Ground-state conditions that use the Hamiltonian: 5 electrons in 5 orbitals of AlN⁻ at 2.00 Å

AlN⁻, with its nuclei 2.00 Å apart along z. We keep 5 electrons in 5 localized ROHF/cc-pVDZ orbitals of the doublet, and freeze the other 16. Filled in the mean field: 1 = πx(Al–N), 2 = πy(Al–N). Half filled: 3 = σ(Al–N). Empty: 4 = πx*(Al–N), 5 = πy*(Al–N).

H = Σ h_pq E_pq + ½ Σ (pq|rs)(E_pq E_rs − δ_qr E_ps), where E_pq = a_p†a_q + b_p†b_q, and a and b annihilate up and down electrons. Our bounds are for this finite model, defined by these rounded integrals, with h_pq = h_qp, (pq|rs) = (qp|rs) = (rs|pq) and all others zero. All energies are in millihartree.
h11 = −1842, h22 = −1842, h33 = −2034, h44 = −1120, h55 = −1120, h14 = 480, h25 = 480
(11|11) = 472, (11|22) = 430, (11|33) = 469, (11|44) = 317, (11|55) = 296, (22|22) = 472, (22|33) = 469, (22|44) = 296, (22|55) = 317, (33|33) = 577, (33|44) = 314, (33|55) = 314, (44|44) = 309, (44|55) = 281, (55|55) = 309
(12|12) = 21, (13|13) = 25, (14|14) = 92, (15|15) = 8, (23|23) = 25, (24|24) = 8, (25|25) = 92, (34|34) = 11, (35|35) = 11, (45|45) = 14
(11|14) = −129, (11|25) = −113, (22|14) = −113, (22|25) = −129, (33|14) = −137, (33|25) = −137, (44|14) = −24, (44|25) = −26, (55|14) = −26, (55|25) = −24
(12|15) = −8, (12|24) = −8, (12|45) = 10, (13|34) = −11, (14|25) = 76, (15|24) = 8, (15|45) = 1, (23|35) = −11, (24|45) = 1

We want to raise a lower bound on the energy E of the lowest doublet by using that it is an eigenstate, and not just any state. The variational 2-RDM (two-electron reduced density matrix) lower bound, or bootstrap, is a semidefinite program. Its unknowns are the one- and two-body moments (expectation values), and it minimizes ⟨H⟩ under conditions that the true state meets. The moments that it finds, the minimizer, need not be those of any state. They can be taken real, and averaged over spin rotations and the changes of orbitals' signs that leave H unchanged. For an open shell, averaging over rotations makes the program smaller but the bound weaker. They obey the sum rules ⟨N⟩ = 5, ⟨E_pq N⟩ = 5⟨E_pq⟩ and ⟨S²⟩ = ¾. The usual conditions are ⟨O†O⟩ ≥ 0 for every O that removes two electrons (the P condition), adds two (Q) or moves one (G), and each splits into a singlet and a triplet block by the spin of O. We first tried the removal and attachment conditions below on top of P, Q and G, with thresholds just under the exact ones, but together they closed under 1% of the gap. So, to give them more to do, we start with P and Q alone. At each step we try further conditions, going on to larger ones, up to a limit, if none gains much. We shortlist them by their results, and from that list keep the cheapest that gains at least three quarters as much as the best.

For orbital 1, say, α1 = a1†a1, β1 = b1†b1, α1′ = 1 − α1, n1 = E11, m1 = 2 − n1, S1 is its spin, and z1, s1 and d1 project on zero, single and double occupation. A configuration lists the number of electrons in each orbital. The upper bound comes from a trial state, here an equal mixture of the two degenerate lowest doublet eigenvectors, at −5020.823. Its main configurations, with their weights rounded down, are 21200 41.1%, 12200 41.1%, 11210 4.0%, 11201 4.0%, 01220 2.3%, 10202 2.3%. Numbers are computed in floating point unless they are called proved. Proved bounds are rounded outwards. Unproved energies and gains can be off by 1 in their last digit, as we round them so that they add up. Working uses the printed numbers, an expectation value given without working uses the unrounded moments, and a 0 may be a small number rounded.

Erdahl's T1 condition is ⟨O†O + OO†⟩ ≥ 0 for any sum O of products of three annihilators. The three-body terms cancel.
If O takes the state into sectors whose energies are all at least E + Δ, then ⟨O†[H, O]⟩ ≥ Δ⟨O†O⟩. With O a combination of single annihilators (removal) or creators (attachment), this is a matrix condition on the two-body moments, as in the extended Koopmans theorem.

We need proved thresholds Δ. The trial state proves E ≤ −5020.822, and P, Q, G and all of T1 prove these bounds on the neighbouring sectors, all rounded outwards.
Removing an electron gives a singlet, at least −4944.056, or a triplet, at least −5000.452. So removal energies are at least −5000.452 − (−5020.822) ≥ 20.
Adding an electron gives a singlet, at least −4800.008, or a triplet, at least −4752.643. So attachment energies are at least −4800.008 − (−5020.822) ≥ 220.

Step 1. P and Q give −5189.508, which leaves a gap of 168.685. We show a few of the moments, rounded, in units of 10⁻³. We mostly pick ones that differ a lot from the trial state's, or that a test below depends on.
moment | meaning | trial state | minimizer
d5 | πy*(Al–N) doubly occupied | 27 | 161
m3 | holes in σ(Al–N) | 5 | 1000
n4 | electrons in πx*(Al–N) | 136 | 434
m1m3 | holes in πx(Al–N) times holes in σ(Al–N) | 1 | 434
m2m3 | holes in πy(Al–N) times holes in σ(Al–N) | 1 | 434
n4n5 | electrons in πx*(Al–N) times electrons in πy*(Al–N) | 46 | 688
E41E52 | electrons from πx(Al–N) to πx*(Al–N) and from πy(Al–N) to πy*(Al–N) | −208 | −1425
Against the trial state, the minimizer changes the terms of H that move no electrons by +232.76. Among the others, it saves most on moving two electrons from πx(Al–N) and πy(Al–N) to πx*(Al–N) and πy*(Al–N) (−173.98), then an electron from πx(Al–N) to πx*(Al–N) (−81.97), then an electron from πy(Al–N) to πy*(Al–N) (−81.97).

The largest Δ at which each condition holds in the trial state is 35 for removal and 299 for attachment, and in the minimizer 12 and 157. That leaves out the eigenvectors of the right-hand side's matrix with eigenvalues under 0.0001.

At each step we search separately for broken removal and attachment inequalities, and reserve up to two numbered tests for them in this step, and up to one in each later step, even if other kinds of test promise more. To find the other numbered tests, we scan thousands of simple inequalities at the minimizer, and pick a few that it breaks, favouring short ones with a large estimated gain. For contrast, we sometimes add one that it meets.

(1) This tests the energy of removing an electron from πx(Al–N) and πx*(Al–N), with O = b1 + 2 b4. We write out the commutator's largest terms, with the moments as plain numbers, and add the others last.
⟨O†[H, O]⟩ = ⟨−1363 n4 + 601 m1n4 − 521.5 n4n5 + 475 m2n4 + 485.5 m3n4 + 193.5 m3 − 1188 d4 + …⟩ = −1363(0.4337) + 601(0.7724) − 521.5(0.6877) + 475(0.6713) + 485.5(0.4337) + 193.5(1) − 1188(0.1612) + (−19.92) ≈ 25.95
⟨O†O⟩ = ⟨1 − ½ m1 + 2 n4 + 2 E41⟩ = 2.0442
With Δ = 20, ⟨O†[H, O]⟩ − Δ⟨O†O⟩ = 25.95 − 20(2.0442) ≈ −14.93, which is impossible. The trial state gives 20.79. Mixing in 14.93/35.72 ≈ 42% of the trial state would repair it, so alone it can close at most that much of the gap.

(2) This tests the energy of adding an electron to σ(Al–N), with O = a3†.
⟨O†[H, O]⟩ = ⟨184.5 m3 − 228.25 m2m3 − 228.25 m1m3 + 154.25 m3n4 + 154.25 m3n5 − 137 E41m3 − 137 E52m3 + …⟩ = 184.5(1) − 228.25(0.4337) − 228.25(0.4337) + 154.25(0.4337) + 154.25(0.4337) − 137(0.1968) − 137(0.1968) + 12.27 ≈ 78.66
⟨O†O⟩ = ⟨½ m3⟩ = 0.5
With Δ = 220, ⟨O†[H, O]⟩ − Δ⟨O†O⟩ = 78.66 − 220(0.5) = −31.34, which is impossible. The trial state gives 0.61.

T2 is like T1, but for products of a creator followed by two annihilators.
(3) This tests the amplitude for moving two electrons from πx(Al–N) and πy(Al–N) to πx*(Al–N) and πy*(Al–N) with the T2 operators u = b2†a1a2, v = b5†a1a5 and w = b2†a4a5, writing (u,v) for ⟨u†v + vu†⟩.
(u,u) = ⟨α1α2β2′ + α1′α2′β2⟩ = ⟨½ m2 − z2 + ⅔ S1·S2⟩ = ½(434) − 161 + ⅔(0) = 56
(v,v) = ⟨α1α5β5′ + α1′α5′β5⟩ = ⟨½ n5 − d5 + ⅔ S1·S5⟩ = ½(434) − 161 + ⅔(0) = 56
(w,w) = ⟨β2′α4α5 + β2α4′α5′⟩ = ⟨1 − ½ m2 − ½ n4 − ½ n5 + ¼ m2n4 + ¼ m2n5 + ¼ n4n5 + ⅓ S2·S4 + ⅓ S2·S5 + ⅓ S4·S5⟩ = 1000 − ½(434) − ½(434) − ½(434) + ¼(671) + ¼(772) + ¼(688) + ⅓(0) + ⅓(−71) + ⅓(0) ≈ 858
(u,v) = ⟨−a2†b5†b2a5⟩ = ⟨⅔ S2·S5⟩ = ⅔(−71) ≈ −47
(u,w) = ⟨a4†a5†a2a1⟩ = ⟨⅙ E41E52 − ⅙ E51E42⟩ = ⅙(−1425) − ⅙(712) ≈ −356
(v,w) = ⟨−a4†b5†b2a1⟩ = ⟨−⅓ E41E52 − ⅙ E51E42⟩ = −⅓(−1425) − ⅙(712) ≈ 356
For O = 3u − 3v + 2w, (O,O) = 9(56) + 9(56) + 4(858) − 18(−47) + 12(−356) − 12(356) = −3258, which is impossible. The trial state gives 4416. So alone it can close at most 3258/7674 ≈ 42% of the gap.

Braces limit O to some orbitals. Doublet or quartet limits O to that spin. We can ask that a few orbitals have a positive reduced density matrix, with only the electron numbers and spins that the other orbitals can complete. Its higher moments are new unknowns, shared with any other condition on those orbitals.
A condition's cost is its number of Lagrange multipliers: one for an equation or inequality, and r(r + 1)/2 for each spin block with r rows, which makes 1000 for P, Q and G. Its least eigenvalue is that of its matrix at the current minimizer, in the moments' units, with a row for each distinct product of operators. Its gain is the rise in the bound when we add it and solve again. A density matrix has a row for each allowed state. Higher moments are chosen to make the least eigenvalue as large as possible, even where kept conditions share them.
To search for good orbitals for a type of condition, we estimate the gains of many choices, solve with up to three of the most promising, and list the best. Other candidates may just take the orbitals of a numbered test. In all we solve with 14 conditions, and list 10.
condition | cost | least eigenvalue | gain
(1) alone | 1 | – | 1.073
(2) alone | 1 | – | 9.798
(3) alone | 1 | – | 10.030
(3) with any coefficients | 6 | −149 | 10.498
quartet T1 on {1,3,4,5} | 10 | −49 | 1.834
attachment energies ≥ 220 | 15 | – | 9.798
removal energies ≥ 20 | 15 | – | 1.396
density matrix of {1,3} | 15 | −17 | 0.223
singlet G | 325 | −737 | 154.338
triplet G | 325 | −16 | 0.147
We keep singlet G, and the gap falls to 14.347.

Step 2.
moment | meaning | trial state | minimizer
d4 | πx*(Al–N) doubly occupied | 27 | 51
m1 | holes in πx(Al–N) | 633 | 470
m3 | holes in σ(Al–N) | 5 | 330
S3·S4 | spin correlation of σ(Al–N) and πx*(Al–N) | 0 | 27
E41E52 | electrons from πx(Al–N) to πx*(Al–N) and from πy(Al–N) to πy*(Al–N) | −208 | −311

(4) While σ(Al–N) holds one electron, the other orbitals have spin 0 or 1, to make ½ in all. Then S3·S = ½(S² + S3² − (S − S3)²) is ¾ or −¼. So S3·S ≤ ¾ s3.
⟨S3·S⟩ = ⟨¾ s3 + S1·S3 + S2·S3 + S3·S4 + S3·S5⟩ = ¾(315) + 19 + 19 + 27 + 27 ≈ 328
⟨¾ s3 − S3·S⟩ = ¾(315) − 328 ≈ −92, which is impossible. The trial state gives 0.

(5) The spin of πx*(Al–N) can't pair fully with πx(Al–N) and πy*(Al–N) at once. They have spin j ≤ 1, and its product with a spin ½ is at least −(j + 1)/2. So S4·(S1 + S5) ≥ −s4.
⟨s4 + S1·S4 + S4·S5⟩ = 33 + (−58) + (−26) = −51, which is impossible. The trial state gives 41. So alone it can close at most 51/92 ≈ 55% of the gap.

The stability condition is ⟨[O†, [H, O]]⟩ ≥ 0 for every combination O of the E_pq, which keeps N and S and so can't lower the energy.
We solve with 11 conditions, and list 9.
condition | cost | least eigenvalue | gain
(5) alone | 1 | – | 0.561
(4) alone | 1 | – | 1.181
(4) for every choice of orbitals | 5 | – | 1.181
quartet T1 on {1,2,4,5} | 10 | −20 | 0.593
attachment energies ≥ 220 | 15 | – | 0.000
removal energies ≥ 20 | 15 | – | 0.000
(5) for every choice of orbitals | 30 | – | 1.585
stability condition | 325 | – | 0.000
triplet G | 325 | −53 | 2.850
The last addition has cut the gain of attachment energies ≥ 220 from 9.798 to 0.000. We keep triplet G, and the gap falls to 11.497.

Step 3. The unit is now 10⁻⁴.
moment | meaning | trial state | minimizer
m1 | holes in πx(Al–N) | 6331 | 4740
m3 | holes in σ(Al–N) | 51 | 3319
z1 | πx(Al–N) empty | 493 | 313
m1n4 | holes in πx(Al–N) times electrons in πx*(Al–N) | 2087 | 2280
E41E52 | electrons from πx(Al–N) to πx*(Al–N) and from πy(Al–N) to πy*(Al–N) | −2082 | −3121

(6) The spin of πy(Al–N) can couple to πy*(Al–N) only while that holds one electron, and S2·S5 is −¾ in a singlet and ¼ in a triplet. So S2·S5 ≥ −¾ s5.
⟨¾ s5 + S2·S5⟩ = ¾(596) + (−389) = 58, so it holds. The trial state gives 317.

(7) X = m1 − n4, or 2 less the electrons in πx(Al–N) and πx*(Al–N), takes integer values, so X² ≥ X.
⟨X⟩ = ⟨m1 − n4⟩ = 4740 − 1399 = 3341
⟨X²⟩ = ⟨m1 + n4 + 2 z1 + 2 d4 − 2 m1n4⟩ = 4740 + 1399 + 2(313) + 2(402) − 2(2280) = 3009
⟨½X(X − 1)⟩ = ½(3009) − ½(3341) = −166, which is impossible. The trial state gives 31.

T2′ extends T2 by letting each of its two squares add its own single annihilators, on any of the same orbitals, to O. Three sets in braces give the orbitals for each of O's three factors.
We solve with 25 conditions, and list 12. From a long list like this one we also drop some at random, but never the best of all.
condition | cost | least eigenvalue | gain
(7) for every choice of orbitals | 10 | – | 0.616
quartet T1 on {1,2,3,4} | 10 | −4.8 | 0.000
attachment energies ≥ 220 | 15 | – | 0.000
removal energies ≥ 20 | 15 | – | 0.000
quartet T1 | 55 | −4.8 | 0.000
T1 on {1,2}{1,2}{2,4,5} | 58 | −151 | 0.896
density matrix of {2,3,5} | 103 | −14 | 1.720
T1 on {1,2,4,5} | 220 | −164 | 1.541
T2′ on {2,4,5}†{4}{1,2} | 231 | −59 | 0.165
T1 on {1,2}{1,2,3}{1,2,4,5} | 281 | −151 | 2.145
T1 on {1,2,3}{1,2,4}{2,3,4,5} | 650 | −196 | 3.190
T2′ on {2,4,5}†{1,2,5}{1,2,5} | 675 | −101 | 0.603
We keep T1 on {1,2,3}{1,2,4}{2,3,4,5}, and the gap falls to 8.307.

Step 4.
moment | meaning | trial state | minimizer
m2 | holes in πy(Al–N) | 6331 | 5106
m3 | holes in σ(Al–N) | 51 | 2541
z2 | πy(Al–N) empty | 493 | 467
m2n5 | holes in πy(Al–N) times electrons in πy*(Al–N) | 2087 | 2251
E41E52 | electrons from πx(Al–N) to πx*(Al–N) and from πy(Al–N) to πy*(Al–N) | −2082 | −2927
Against the trial state, the minimizer changes the terms of H that move no electrons by +13.41. Among the others, it saves most on moving two electrons from πx(Al–N) and πy(Al–N) to πx*(Al–N) and πy*(Al–N) (−12.27), then a pair from πy(Al–N) to πy*(Al–N) (−5.79), then a pair from πx(Al–N) to πx*(Al–N) (−5.66).

(8) X = m2 − n5, or 2 less the electrons in πy(Al–N) and πy*(Al–N), takes integer values, so X² ≥ X.
⟨X⟩ = ⟨m2 − n5⟩ = 5106 − 1363 = 3743
⟨X²⟩ = ⟨m2 + n5 + 2 z2 + 2 d5 − 2 m2n5⟩ = 5106 + 1363 + 2(467) + 2(359) − 2(2251) = 3619
⟨½X(X − 1)⟩ = ½(3619) − ½(3743) = −62, which is impossible. The trial state gives 31. So alone it can close at most 62/93 ≈ 67% of the gap.

We solve with 15 conditions, and list 11.
condition | cost | least eigenvalue | gain
(8) alone | 1 | – | 0.078
density matrix of {2,5} | 15 | −7.9 | 0.078
removal energies ≥ 20 | 15 | – | 0.000
attachment energies ≥ 220 | 15 | – | 0.000
quartet T1 | 55 | 0 | 0.000
density matrix of {1,2,5} | 103 | −5.8 | 0.298
T1 on {1,2}{1,2,3}{1,2,4,5} | 281 | 0 | 0.000
density matrices of {1,2,3}, {1,2,4}, {1,2,5} and {1,3,4} | 412 | −6.7 | 0.988
density matrix of {1,2,4,5} | 750 | −6.7 | 6.447
all of T1 | 875 | −43 | 0.307
T2′ on {1,2,4,5}†{4,5}{1,2,5} | 1588 | −136 | 1.080
We keep the density matrix of {1,2,4,5}, and the gap falls to 1.860.

Step 5.
moment | meaning | trial state | minimizer
m1 | holes in πx(Al–N) | 6331 | 3220
m3 | holes in σ(Al–N) | 51 | 5692
m3n5 | holes in σ(Al–N) times electrons in πy*(Al–N) | 35 | 761
E41E52 | electrons from πx(Al–N) to πx*(Al–N) and from πy(Al–N) to πy*(Al–N) | −2082 | −2981
E53E32 | electrons from σ(Al–N) to πy*(Al–N) and from πy(Al–N) to σ(Al–N) | −7 | 1355

(9) This tests the amplitude for moving an electron from πy(Al–N) to πy*(Al–N) with the T1 operators u = a2b3a5, v = b2a3a5, w = a2a3b5 and x = a3a5b5.
(u,u) = ⟨α2β3α5 + α2′β3′α5′⟩ = ⟨½ n5 + ¼ m2m3 − ¼ m2n5 − ¼ m3n5 − ⅓ S2·S3 + ⅓ S2·S5 − ⅓ S3·S5⟩ = 60
(v,v) = ⟨β2α3α5 + β2′α3′α5′⟩ = ⟨½ n5 + ¼ m2m3 − ¼ m2n5 − ¼ m3n5 − ⅓ S2·S3 − ⅓ S2·S5 + ⅓ S3·S5⟩ = 205
(w,w) = ⟨α2α3β5 + α2′α3′β5′⟩ = ⟨½ n5 + ¼ m2m3 − ¼ m2n5 − ¼ m3n5 + ⅓ S2·S3 − ⅓ S2·S5 − ⅓ S3·S5⟩ = 311
(x,x) = ⟨α3α5β5 + α3′α5′β5′⟩ = ⟨½ m3 + d5 − ½ m3n5⟩ = 2745
(u,v) = ⟨−a2†b3†b2a3⟩ = ⟨⅔ S2·S3⟩ = 38
(u,w) = ⟨−a3†b5†b3a5⟩ = ⟨⅔ S3·S5⟩ = −68
(u,x) = ⟨−a3†b5†b3a2⟩ = ⟨⅙ E52m3 − ⅓ E53E32⟩ = −424
(v,w) = ⟨−a2†b5†b2a5⟩ = ⟨⅔ S2·S5⟩ = −213
(v,x) = ⟨−b5†b2α3′ + b5†b2α5⟩ = ⟨½ E52n5 − ⅓ E52m3 + ⅙ E53E32⟩ = −16
(w,x) = ⟨a5†a2α3′ − a5†a2β5⟩ = ⟨−½ E52n5 + ⅙ E52m3 + ⅙ E53E32⟩ = 440
For O = 5u − 3v − 2w + x, (O,O) = 25(60) + 9(205) + 4(311) + 2745 − 30(38) − 20(−68) + 10(−424) + 12(−213) − 6(−16) − 4(440) = −906, which is impossible. The trial state gives 2869. So alone it can close at most 906/3775 ≈ 24% of the gap.

We solve with 8 conditions, and list 7.
condition | cost | least eigenvalue | gain
(9) alone | 1 | – | 0.085
(9) with any coefficients | 10 | −25 | 0.093
removal energies ≥ 20 | 15 | – | 0.000
attachment energies ≥ 220 | 15 | – | 0.000
quartet T1 | 55 | 16 | 0.000
density matrix of {1,2,3,5} | 750 | −2.7 | 0.798
T2′ on {1,2,4,5}†{4,5}{1,2,5} | 1588 | 52 | 0.000
We keep the density matrix of {1,2,3,5}, and the gap falls to 1.062.

How much does the threshold matter? The least attachment energy, from the sectors' lowest eigenvalues, is 225.3. We impose the attachment condition with several thresholds, valid or not.
Δ | bound at the start | with our other additions
170 | −5188.850 | −5021.885
220 | −5179.710 | −5021.885
303 | −5162.952 | −5021.885
318 | −5159.869 | −5021.739
398 | over 100 above the trial state | over 100 above the trial state
From Δ = 398 on, a result lies above the trial state's −5020.823. So a threshold that is only guessed can give a false bound.

Our five additions cost 2800. Leaving out each addition in turn would lose 0.000, 0.032, 0.630, 5.300 and 0.798. So singlet G could now be dropped. For comparison, P, Q and G leave 11.497 alone, or 2.719 with all of T2′.

For the member of the multiplet with Sz = S, which S₊ annihilates, instead of the average over rotations, P, Q and G alone would cost 2795 and leave an energy gap of 5.417.

For the conditions that we kept, the Lagrange multipliers write H as a constant plus terms with nonnegative expectation values (a sum-of-squares certificate, too long to print). Rounding them and the trial state, checking in exact arithmetic and rounding the result outwards proves −5021.886 ≤ E ≤ −5020.822.
Evaluating the certificate in the trial state shows where the remaining gap is, rounded so as to add up: 0.049 in P, 0.014 in Q, 0.188 in triplet G, 0.589 in T1 on {1,2,3}{1,2,4}{2,3,4,5}, 0.065 in the density matrix of {1,2,4,5} and 0.157 in the density matrix of {1,2,3,5}. The other condition has under 0.001.